Low levels of a harmonic trap with a soft Coulomb centre, bounded by tangent power laws

In the continuum in three dimensions, H = −½∇² + V(r) (ħ = 1, unit mass), with V(r) = r²/2 − 4/√(1 + r²). A level (n,ℓ) has n radial nodes and angular momentum ℓ. Bound (0,0), (0,1), (1,0), (0,2), (1,1), (0,3), (2,0), (1,2) and (0,4), with errors relative to each level's kinetic energy.

Bounds are rounded outwards (lower ones down, upper ones up). Errors and gaps come from the printed numbers.

Here V′ = r + 4r/(1 + r²)^(3/2) is positive, and V″ = 1 + 4/(1 + r²)^(3/2) − 12r²/(1 + r²)^(5/2). If V is a convex function of h(r), each tangent c + a h lies below V and bounds every level from below, by min–max. Concavity gives upper bounds. Any contact radius t is valid. The tables round the best t, and give the tangent's a and c, the level in the potential a h, and the bound that results. Errors are measured from the middle of the node count's intervals, in the last table.

For h = −1/r, rV″ + 2V′ = 3r + 12r/(1 + r²)^(3/2) − 12r³/(1 + r²)^(5/2) is positive, so V is convex in h. Then a = t³ + 4t³/(1 + t²)^(3/2) and c = 1.5t² − 4/√(1 + t²) + 4t²/(1 + t²)^(3/2). The Coulomb levels give E ≥ c − 0.5a²/N², with N = n + ℓ + 1. This is best where t³V′ = t⁴ + 4t⁴/(1 + t²)^(3/2) equals N².
level | N | t | a | c | level of a h | lower | error
(0,0) | 1 | 0.76 | 1.32512 | −1.1523 | −0.8780 | −2.04 | 62%
(0,1) | 2 | 1.18 | 3.419 | 1.008 | −1.461 | −0.46 | 34%
(1,0) | 2 | 1.18 | 3.419 | 1.008 | −1.461 | −0.46 | 81%
(0,2) | 3 | 1.53 | 5.928 | 2.856 | −1.952 | 0.90 | 24%
(1,1) | 3 | 1.53 | 5.928 | 2.856 | −1.952 | 0.90 | 60%
(0,3) | 4 | 1.82 | 8.721 | 4.522 | −2.377 | 2.14 | 19%
(2,0) | 3 | 1.53 | 5.928 | 2.856 | −1.952 | 0.90 | 86%
(1,2) | 4 | 1.82 | 8.721 | 4.522 | −2.377 | 2.14 | 48%
(0,4) | 5 | 2.1 | 12.205 | 6.297 | −2.979 | 3.31 | 16%

For h = r², rV″ − V′ = −12r³/(1 + r²)^(5/2) is negative, so V is concave in h. Then a = 0.5 + 2/(1 + t²)^(3/2) and c = −2(2 + 3t²)/(1 + t²)^(3/2). The oscillator gives E ≤ c + M√(0.5a), with M = 4n + 2ℓ + 3. This is best where t³V′ = t⁴ + 4t⁴/(1 + t²)^(3/2) equals 0.25M².
level | M | t | a | c | level of a h | upper | error
(0,0) | 3 | 0.98 | 1.2286 | −3.557 | 2.351 | −1.20 | 14%
(0,1) | 5 | 1.36 | 0.9158 | −3.139 | 3.383 | 0.25 | 9.1%
(1,0) | 7 | 1.68 | 0.7676 | −2.801 | 4.337 | 1.54 | 15%
(0,2) | 7 | 1.68 | 0.7676 | −2.801 | 4.337 | 1.54 | 5.9%
(1,1) | 9 | 1.96 | 0.68774 | −2.539 | 5.278 | 2.74 | 11%
(0,3) | 9 | 1.96 | 0.68774 | −2.5391 | 5.2776 | 2.739 | 3.8%
(2,0) | 11 | 2.2 | 0.6417 | −2.341 | 6.231 | 3.89 | 12%
(1,2) | 11 | 2.2 | 0.6417 | −2.341 | 6.231 | 3.89 | 8.1%
(0,4) | 11 | 2.2 | 0.641713 | −2.3411 | 6.2309 | 3.890 | 2.6%

For h = r, V″ = 1 + 4/(1 + r²)^(3/2) − 12r²/(1 + r²)^(5/2) is positive, so V is convex in h. Then a = t + 4t/(1 + t²)^(3/2) and c = −0.5t² − 4/√(1 + t²) − 4t²/(1 + t²)^(3/2). By scaling, E ≥ c + 0.5ε(2a)^(2/3), where ε is a node-count bound for −∇² + r.
level | ε | t | a | c | level of a h | lower | error
(0,0) | 2.3381 | 0.93 | 2.3907 | −4.7200 | 3.3179 | −1.403 | 4.3%
(0,1) | 3.3612 | 1.31 | 2.48061 | −4.8186 | 4.8887 | 0.070 | 1.8%
(1,0) | 4.0879 | 1.58 | 2.5467 | −4.9148 | 6.0507 | 1.135 | 4.8%
(0,2) | 4.2481 | 1.64 | 2.56562 | −4.9453 | 6.3190 | 1.373 | 1.9%
(1,1) | 4.8844 | 1.87 | 2.6544 | −5.102 | 7.432 | 2.33 | 4.7%
(0,3) | 5.0509 | 1.92 | 2.6770 | −5.1444 | 7.7290 | 2.584 | 2.1%
(2,0) | 5.5205 | 2.1 | 2.7675 | −5.327 | 8.637 | 3.31 | 7.0%
(1,2) | 5.6297 | 2.1 | 2.7675 | −5.327 | 8.808 | 3.48 | 5.1%
(0,4) | 5.7944 | 2.2 | 2.8235 | −5.4470 | 9.1874 | 3.740 | 2.2%

A validated node count gives the true levels. They are shown with the gap between the best bounds above, the uncertified kinetic energy and mean radius, and the local power 1 + rV″/V′ there:
level | E between | envelope gap | ⟨T⟩ | ⟨r⟩ | power
(0,0) | −1.3562 and −1.3561 | 18% | 1.10 | 0.927 | 1.15
(0,1) | 0.1002 and 0.1003 | 11% | 1.65 | 1.31 | 1.11
(1,0) | 1.2352 and 1.2353 | 19% | 2.09 | 1.56 | 1.18
(0,2) | 1.4141 and 1.4142 | 7.8% | 2.15 | 1.62 | 1.20
(1,1) | 2.451 and 2.452 | 16% | 2.59 | 1.82 | 1.29
(0,3) | 2.6395 and 2.6396 | 5.9% | 2.64 | 1.90 | 1.32
(2,0) | 3.525 and 3.526 | 19% | 3.06 | 2.02 | 1.38
(1,2) | 3.637 and 3.638 | 13% | 3.10 | 2.07 | 1.40
(0,4) | 3.8085 and 3.8086 | 4.8% | 3.12 | 2.15 | 1.43

Of the eight steps between these levels in order of energy, the envelopes prove (0,0) < (0,1), (0,1) < (1,0), (0,2) < (1,1) and (0,3) < (2,0). Convexity in −1/r itself (Baumgartner–Grosse–Martin) puts (1,0) above (0,1), (1,1) above (0,2), (2,0) above (1,1) and (1,2) above (0,3), in fact by 1.1, 1.0, 1.1 and 1.0. Concavity in r² puts (1,0) below (0,2), (1,1) below (0,3), (2,0) below (1,2) and (1,2) below (0,4), in fact by 0.18, 0.19, 0.11 and 0.17.